Rydberg blockade on a 25-site patch of the kagome lattice, at detuning Δ = 4

25 atoms sit on a triangular grid of spacing 1 (dots are empty):
   .   .   .   .   .   1   .   .   .   .
 .   .   .   .   .   2   .   .   3   .   .
   .   .   4   .   5   .   6   .   7   .
 8   9  10  11  12  13  14  15  16  17  18
   .  19   .  20   .  21   .  22   .   .
 .   .  23   .   .  24   .   .   .   .   .
   .   .   .   .  25   .   .   .   .   .
A radius of 2.3 blockades 90 pairs. No such pair may be doubly excited. In units of half the Rabi frequency, H = −Σ σˣᵢ − Δk on the allowed configurations, where k counts excited atoms and Δ = 4. Bound the lowest energy E₀.

Bounds, including those on Hψ/ψ, ⟨k⟩ and the cliques' levels, are rounded outwards (lower ones down, upper ones up). Widths come from the printed bounds.

Keeping the blockade only inside the cliques {1,2,5,6}, {3,7,15,16,17}, {4}, {8}, {9,10,11,19,23}, {12,13,20,21,24}, {14,22}, {18}, {25} enlarges the space, which can only lower the energy. Each clique is then a superatom whose drive grows as √size, with lowest level −(4 + √(16 + 4×5))/2 = −5, −(4 + √(16 + 4×4))/2 > −4.829, −(4 + √(16 + 4×2))/2 > −4.45 and −(4 + √(16 + 4×1))/2 > −4.237, so E₀ ≥ −3×5 − 4.829 − 4.45 − 4×4.237 = −41.227.

Off-diagonal elements are ≤ 0, so E₀ ≥ min Hψ/ψ for any ψ > 0 (Barta). The N(k) configurations with k excitations leave at most F(k) atoms free to be excited. Take ψ = 1.65ᵏ. Then Hψ/ψ (last column) is lowest for an excited set that leaves the most free:
k | N | such a set | its free atoms | F | −k/1.65 − 4k − 1.65F ≥
0 | 1 | {} | {1…25} | 25 | −41.25
1 | 25 | {1} | {3,4,7…25} | 21 | −39.26
2 | 210 | {3,18} | {1,2,4,5,8…14,19…25} | 18 | −38.92
3 | 739 | {1,3,18} | {4,8…14,19…25} | 15 | −38.57
4 | 1166 | {1,3,18,22} | {4,8…13,19,20,23,24,25} | 12 | −38.23
5 | 869 | {1,3,18,22,25} | {4,8…13,19,23} | 9 | −37.89
6 | 371 | {1,3,4,8,18,23} | {13,14,21,22,24,25} | 6 | −37.54
7 | 94 | {1,3,4,8,18,22,23} | {13,24,25} | 3 | −37.2
8 | 14 | {1,3,4,8,13,18,22,23} | {25} | 1 | −38.5
9 | 1 | {1,3,4,8,13,18,22,23,25} | {} | 0 | −41.46
So this ψ gives E₀ ≥ −41.46. From above, ψ = 6.7ᵏ weights the rows by N×44.89ᵏ, mostly k = 7 (3.4%), k = 8 (22.9%) and k = 9 (73.4%). The unrounded weights give ⟨k⟩ ≥ 8.693, so E₀ ≤ −(4 + 2/6.7)⟨k⟩ ≤ −37.36.

Now let ψ be any function of k. Barta gives E₀ ≥ −38.73 if every ratio r(k) = ψ(k+1)/ψ(k) has F(k)r(k) ≤ 38.73 − 4k − k/r(k−1). Rounding each down:
  r(0) = 38.73/25 → 1.549
  r(1) = (38.73 − 4 − 1/1.549)/21 → 1.623
  r(2) = (38.73 − 8 − 2/1.623)/18 → 1.638
  r(3) = (38.73 − 12 − 3/1.638)/15 → 1.659
  r(4) = (38.73 − 16 − 4/1.659)/12 → 1.693
  r(5) = (38.73 − 20 − 5/1.693)/9 → 1.752
  r(6) = (38.73 − 24 − 6/1.752)/6 → 1.884
  r(7) = (38.73 − 28 − 7/1.884)/3 → 2.338
  r(8) = (38.73 − 32 − 8/2.338)/1 → 3.308
and finally 38.73 − 36 − 9/3.308 ≈ 0.0093 ≥ 0. This is a tridiagonal eigenproblem with squared off-diagonals (k+1)F(k) = 25, 42, 54, 60, 60, 54, 42, 24, 9. Rayleigh's upper bound replaces F(k) by its mean (k+1)N(k+1)/N(k), giving 25, 2²×210/25 ≈ 33.6, 3²×739/210 ≈ 31.7, 4²×1166/739 ≈ 25.2, 5²×869/1166 ≈ 18.6, 6²×371/869 ≈ 15.4, 7²×94/371 ≈ 12.4, 8²×14/94 ≈ 9.53, 9²×1/14 ≈ 5.79.

Or each excited atom brings its own factor:
atoms | neighbours | factor | true occupation ≈
1, 25 | 1: {2,5,6} | 3.83 | 0.95
8, 18 | 8: {9,10,19} | 3.85 | 0.95
3, 23 | 3: {6,7,15,16,17} | 3.84 | 0.95
2, 24 | 2: {1,5,6,12,13,14} | 0.42 | 0.0002
9, 17 | 9: {4,8,10,11,19,23} | 0.22 | <0.0001
4, 22 | 4: {5,9,10,11,12,19,20} | 3.84 | 0.95
7, 19 | 7: {3,6,15,16,17,18,22} | 0.22 | <0.0001
10, 16 | 10: {4,8,9,11,12,19,20,23} | 0.18 | <0.0001
11, 15 | 11: {4,5,9,10,12,13,19,20,23} | 0.22 | <0.0001
5, 21 | 5: {1,2,4,6,11,12,13,14,20,21} | 0.18 | <0.0001
12, 14 | 12: {2,4,5,10,11,13,14,20,21,24} | 0.22 | 0.0002
13 | 13: {2,5,6,11,12,14,15,20,21,24} | 3.83 | 0.95
6, 20 | 6: {1,2,3,5,7,13,14,15,16,21,22} | 0.22 | <0.0001
Of the 3490 configurations, none is worse than the first of these three:
  {1,9,14,17,20} excited, none free: −20 − 1/3.83 − 4/0.22 ≥ −38.443
  {1,7,9,14,20} excited, none free: −20 − 1/3.83 − 4/0.22 ≥ −38.443
  {1,8,11,14,17,25} excited, none free: −24 − 2/3.83 − 1/3.85 − 3/0.22 ≥ −38.419
So E₀ ≥ −38.443, against −41.46 with one factor.

Barta's and Rayleigh's bounds, each optimized separately, with parameters counted after symmetry and widths relative to the 2.12738 that driving provably gains below −36:
  ψ(k), from the two tridiagonal eigenvalues (9 parameters): [−38.7258, −37.3680], 64%
  a factor per excited atom (13 parameters): [−38.3426, −38.1273], 10%
  × a function of k (21 parameters, 0.1 s): [−38.1567, −38.1273], 1.4%
  × a factor per free atom (32 parameters, 0.6 s): [−38.1285, −38.1273], 0.056%
  × pair factors at distance 2 in the blockade graph (83 parameters, 5 s): [−38.12753, −38.12738], 0.0071%
  eigenvector (all 3490 configurations): [−38.12739, −38.12738]

Eigenvectors also give E₀ ≥ −36.0037 at Δ = 3.75 and −40.264 at 4.25. By concavity in Δ, the ground state's ⟨k⟩ lies between 4(38.12738 − 36.0037) = 8.49472 and 4(40.264 − 38.12738) = 8.54648. So a measurement finds the one maximum independent set with probability ≥ ⟨k⟩ − 8 ≥ 0.49472 (numerically 0.61).